Four strictly correlated electrons in a row of two model atoms

On a continuous line, the density ρ is a sum of normalized peaks, with weights 3 for exp(−2|x|) and 1 for exp(−|x − 4|). Pairs at distance d repel with w = 1/d − 1/√(d² + 16). V is the least mean repulsion of any plan, a joint distribution of the four positions with density ρ.

Bounds on the repulsion are rounded outwards (lower ones down, upper ones up), but the terms of a sum to the nearest. Gaps come from the printed numbers.

Let N(x) be the mean number to the left of x. For falling, convex w, Seidl's plan is optimal (Colombo, De Pascale and Di Marino): draw t uniformly from (0, 1), and put the electrons where N(x) = t, t + 1, t + 2 and t + 3. It keeps the count in every interval as steady as whole numbers allow. Here the electrons' territories meet at x = −0.21, 0.20 and 1.70.

To bound its energy, cut t into K equal slices. Since w is convex, a pair's mean repulsion in a slice is at least w at its mean distance (Jensen), and at most the chord of w there, drawn across all distances that the positions' ranges allow (w at the least, if they are unbounded). For K = 5, with the chords from unrounded positions:
t | ranges of the positions | mean positions | repulsion ≥ | ≤
0 to 0.2 | −∞ to −1.02, −0.21 to −0.11, 0.20 to 0.31, 1.70 to 3.10 | −1.52, −0.16, 0.25, 2.45 | 0.499 + 0.336 + 0.074 + 2.190 + 0.174 + 0.235 ≥ 3.50 | 4.60
0.2 to 0.4 | −1.02 to −0.67, −0.11 to −0.04, 0.31 to 0.45, 3.10 to 3.78 | −0.821, −0.075, 0.373, 3.476 | 1.095 + 0.598 + 0.062 + 1.984 + 0.095 + 0.125 ≥ 3.95 | 4.26
0.4 to 0.6 | −0.67 to −0.46, −0.04 to 0.03, 0.45 to 0.64, 3.78 to 4.22 | −0.558, −0.003, 0.537, 4.001 | 1.554 + 0.672 + 0.054 + 1.604 + 0.073 + 0.100 ≥ 4.05 | 4.32
0.6 to 0.8 | −0.46 to −0.32, 0.03 to 0.11, 0.64 to 0.95, 4.22 to 4.92 | −0.3873, 0.0683, 0.7802, 4.5306 | 1.9465 + 0.6165 + 0.0456 + 1.1586 + 0.0572 + 0.0843 ≥ 3.90 | 4.20
0.8 to 1 | −0.32 to −0.21, 0.11 to 0.20, 0.95 to 1.70, 4.92 to ∞ | −0.260, 0.151, 1.253, 5.916 | 2.184 + 0.427 + 0.026 + 0.666 + 0.031 + 0.052 ≥ 3.38 | 3.82

Averaging over the slices, with the last upper bound standing for V in gap/V:
K | V ≥ | V ≤ | gap/V | time
1 | 3.20 | no bound | – | 0.01 s
2 | 3.60 | 6.78 | 83% | 0.01 s
5 | 3.756 | 4.240 | 13% | 0.02 s
20 | 3.804 | 3.842 | 1.0% | 0.08 s
100 | 3.80838 | 3.81081 | 0.064% | 0.4 s
500 | 3.808686 | 3.808891 | 0.0054% | 2 s

The dual certificate is the Kantorovich potential u, whose slope at x is the leftward force from the other electrons when one is at x. With u(−∞) = 0, uncertified and from unrounded positions:
x | ρ | N(x) | the others | u′ | u
−2 | 0.056 | 0.029 | −0.2, 0.2, 1.9 | 0.51 | 0.65
−1 | 0.41 | 0.206 | −0.1, 0.3, 3.1 | 1.86 | 1.64
0 | 3.0 | 1.509 | −0.5, 0.5, 4.0 | 0.07 | 5.61
1 | 0.43 | 2.822 | −0.3, 0.1, 5.0 | −1.80 | 1.76
2 | 0.12 | 3.040 | −1.8, −0.2, 0.2 | −0.53 | 0.80
3 | 0.19 | 3.180 | −1.1, −0.1, 0.3 | −0.23 | 0.45
4 | 0.50 | 3.499 | −0.6, 0.0, 0.5 | −0.13 | 0.28
5 | 0.18 | 3.816 | −0.3, 0.1, 1.0 | −0.08 | 0.18
6 | 0.068 | 3.932 | −0.2, 0.2, 1.3 | −0.05 | 0.11
7 | 0.025 | 3.975 | −0.2, 0.2, 1.5 | −0.03 | 0.07

Moving the peaks, with their shapes fixed (K = 200):
centres | V ≥ | V ≤
0, 2 | 4.65969 | 4.66065
0, 3 | 4.09509 | 4.09597
0, 6 | 3.58728 | 3.58805
0, 8 | 3.52228 | 3.52309